Weighted cluster bounds for the Kondo lattice model on a chain with four-rings and three sites per cell at n = 1

Spin-½ electrons move on an infinite one-dimensional lattice with sites A, B and C in each cell. Each site i also has a localized spin ½, labelled i′. Each cell's bonds, with the far end's cell offset in brackets, are of three types:
  α: A–B, A–B(1)
  β: A–C
  γ: A–C(1), C–A(1)
Coordination numbers are 5 for A, 2 for B, and 3 for C.

  H = −Σ_bonds t T_ij + Σ_sites J_K S_i·S_i′,

with T_ij = Σ_σ (c†_iσ c_jσ + h.c.) and S_i the spin at i. Here t = 1 and J_K = 6. There is n = 1 electron per site, and e is the ground-state energy per site. How well do clusters of 2 to 5 sites, and stars, bound e from below?

Bounds are rounded outwards (lower ones down, upper ones up), and levels are rounded down unless marked “about”. Unless stated otherwise, gaps and percentages come from the printed numbers.

Single bonds. Sharing each site's terms equally among its bonds writes H as a sum of two-site operators h.
  α, 2 per cell (1 = A, 2 = B): h = −T_12 + 1.2 S_1·S_1′ + 3 S_2·S_2′. With N = 0 to 4 electrons the lowest levels are 0, −2.6506, −3.5018, −2.6506 and 0.
  β, 1 per cell (1 = A, 2 = C): h = −T_12 + 1.2 S_1·S_1′ + 2 S_2·S_2′. The levels are 0, −2.0552, −2.8834, −2.0552 and 0.
  γ, 2 per cell (1 = A, 2 = C): the same h as β.
The minima add, so e ≥ [2 × (−3.5018) − 2.8834 + 2 × (−2.8834)]/3 ≥ −5.2180.

Stars. Give each site its own terms and half of each of its bonds. Its neighbours then enter through a single orbital 2, with hopping ½√(Σt²).
  A: Σt² = 5 × 1², so h = −√1.25 T_12 + 6 S_1·S_1′, with lowest levels 0, −2.25 − 0.25√101 ≥ −4.7625, −4.7975, −2.25 − 0.25√101 ≥ −4.7625 and 0 for N = 0 to 4.
  B: Σt² = 2 × 1², so h = −√0.5 T_12 + 6 S_1·S_1′, with lowest levels 0, −2.25 − 0.25√89 ≥ −4.6085, −4.6145, −2.25 − 0.25√89 ≥ −4.6085 and 0 for N = 0 to 4.
  C: Σt² = 3 × 1², so h = −√0.75 T_12 + 6 S_1·S_1′, with lowest levels 0, −2.25 − 0.25√93 ≥ −4.6610, −4.6741, −2.25 − 0.25√93 ≥ −4.6610 and 0 for N = 0 to 4.
So e ≥ [−4.7975 − 4.6145 − 4.6741]/3 ≥ −4.6954.

Upper bounds come from trial states. Uncorrelated sites, filled at random so as to minimize just the on-site terms, have energy −4.5. A Fermi sea among frozen local spins (hardly any net spin) gives e ≤ −2.2115. Matrix-product states of bond dimension 16, 40 and 100 give e ≤ −4.6694, −4.6841 and −4.6849. A gap is the distance from a lower bound to −4.6849, relative to the energy −4.5 + 4.6849 = 0.1849 gained over the uncorrelated sites.

Anderson's clusters. Averaging a ground state over the lattice's symmetries keeps its energy and gives equivalent terms equal means. So if a cluster operator h has the same total coefficient, for each type of term, as one cell of H, then 3e = ⟨h⟩, which is at least the lowest level λ of h over all sectors of particle number and Sᶻ. Particle–hole symmetry makes a chemical potential unnecessary. A cluster's means refer to the lowest state of h, or to a mixture if there are several. Several clusters (I, II, …) may share h, and then their λ add. In equal sharing, each of them counts once for every symmetric copy that it has per cell. The table gives the lower bound on e when each total is shared equally, and when the shares are optimized. Sites are named by position, so B1 is site B of cell 1.
row | sites | shape | bonds | largest sector | equal weights | optimized | gap | seconds
(a) | A0 B0 C0; A0 B1 C1 | path; path | 1α 1β; 1α 1γ | 56 | −5.0727 | −5.0208 | 182% | 0.1
(b) | A0 C0 A1; A0 A1 B1 | path; path | 1β 1γ; 2α | 56 | −4.9370 | −4.8928 | 112% | 0.1
(c) | A0 C0 A1 B1 | 4-ring | 2α 1β 1γ | 346 | −4.8620 | −4.8315 | 79% | 0.2
(d) | A0 C0 A1 B1 C1 | three 4-rings | 2α 2β 2γ | 2252 | −4.7893 | −4.7893 | 56% | 0.5
(e) | A0 A1 B1 C1 A2 | 4-ring, one dangling site | 2α 1β 2γ | 2252 | −4.7832 | −4.7707 | 46% | 3
At equal size, optimized (e) beats (d) despite having fewer bonds. No row reaches the star bound.

Number the sites as listed, from 1. Row (a) has bonds α 12, β 13 in I and α 12, γ 13 in II. Its optimized weights round to
  h on I = −0.67 T_12 − T_13 + 2 S_1·S_1′ + 2 S_2·S_2′ + 2 S_3·S_3′.
  h on II = −1.33 T_12 − 2 T_13 + 4 S_1·S_1′ + 4 S_2·S_2′ + 4 S_3·S_3′.
With 0, 1, 2, … electrons the lowest levels are about 0.00, −2.38, −3.97, −5.022, −3.97, −2.38, 0.00 on I; 0.00, −4.76, −7.93, −10.040, −7.93, −4.76, 0.00 on II. The proved minima give e ≥ [−5.0223 − 10.0400]/3 ≥ −5.0208.

Row (b) has bonds β 12, γ 23 in I and α 13 23 in II. Its optimized weights round to
  h on I = −T_12 − 2 T_23 + 5.56 S_3·S_3′ + 6 S_2·S_2′.
  h on II = −2(T_13 + T_23)/2 + 0.44(S_1·S_1′ + S_2·S_2′)/2 + 6 S_3·S_3′.
The levels are about 0.00, −5.82, −9.370, −9.393, −9.370, −5.82, 0.00 on I; 0.00, −4.91, −5.13, −5.285, −5.13, −4.91, 0.00 on II. The proved minima give e ≥ [−9.3935 − 5.2849]/3 = −4.8928.

Row (c) has bonds α 14 34, β 12, γ 23. In its certificate, h is the sum over rows of the coefficient times the average of the operators.
operators | equal share | mean at equal shares (uncertified) | optimized coefficient, rounded
T_ij on α bonds, total −2:
  T_14 | 1/2 | 0.30 | −0.69
  T_34 | 1/2 | 0.29 | −1.31
S_i·S_i′ on A, total 6:
  S_1·S_1′ | 1/2 | −0.72 | 0.13
  S_3·S_3′ | 1/2 | −0.65 | 5.87
The terms that leave no choice add −T_12 − 2 T_23 + 6 S_4·S_4′ + 6 S_2·S_2′.
The levels are about 0.00, −6.19, −10.86, −14.38, −14.494, −14.38, −10.86, −6.19, 0.00. The proved minimum gives e ≥ −14.4943/3 ≥ −4.8315. Equal weights let ⟨S_3·S_3′⟩ exceed ⟨S_1·S_1′⟩ by 0.07, and the optimum brings both to about −0.69.

Reweighting (c) gains 0.0305, or 17% of its gap at equal weights. By the unrounded bounds of separate runs, reweighting only S_i·S_i′ gives 72% of that gain and only T_ij gives under 1%.

The gap 0.1466 of (c) splits among the terms of H by the difference of their uncertified means:
term | coefficient per site | mean in the bound | in the best trial state | part of the gap
T_ij on α bonds | −2/3 | 0.29665 | 0.22226 | 0.0496
T_ij on β bonds | −1/3 | 0.46493 | 0.21848 | 0.0822
T_ij on γ bonds | −2/3 | 0.48652 | 0.22149 | 0.1767
S_i·S_i′ on A | 2 | −0.69152 | −0.70431 | −0.0256
S_i·S_i′ on B | 2 | −0.71701 | −0.73137 | −0.0287
S_i·S_i′ on C | 2 | −0.66863 | −0.72246 | −0.1077
These approximate parts add up to 0.1465.

Result: −4.6954 ≤ e ≤ −4.6849, a gap of 5.7%. The lower bound comes from the stars, as worked above.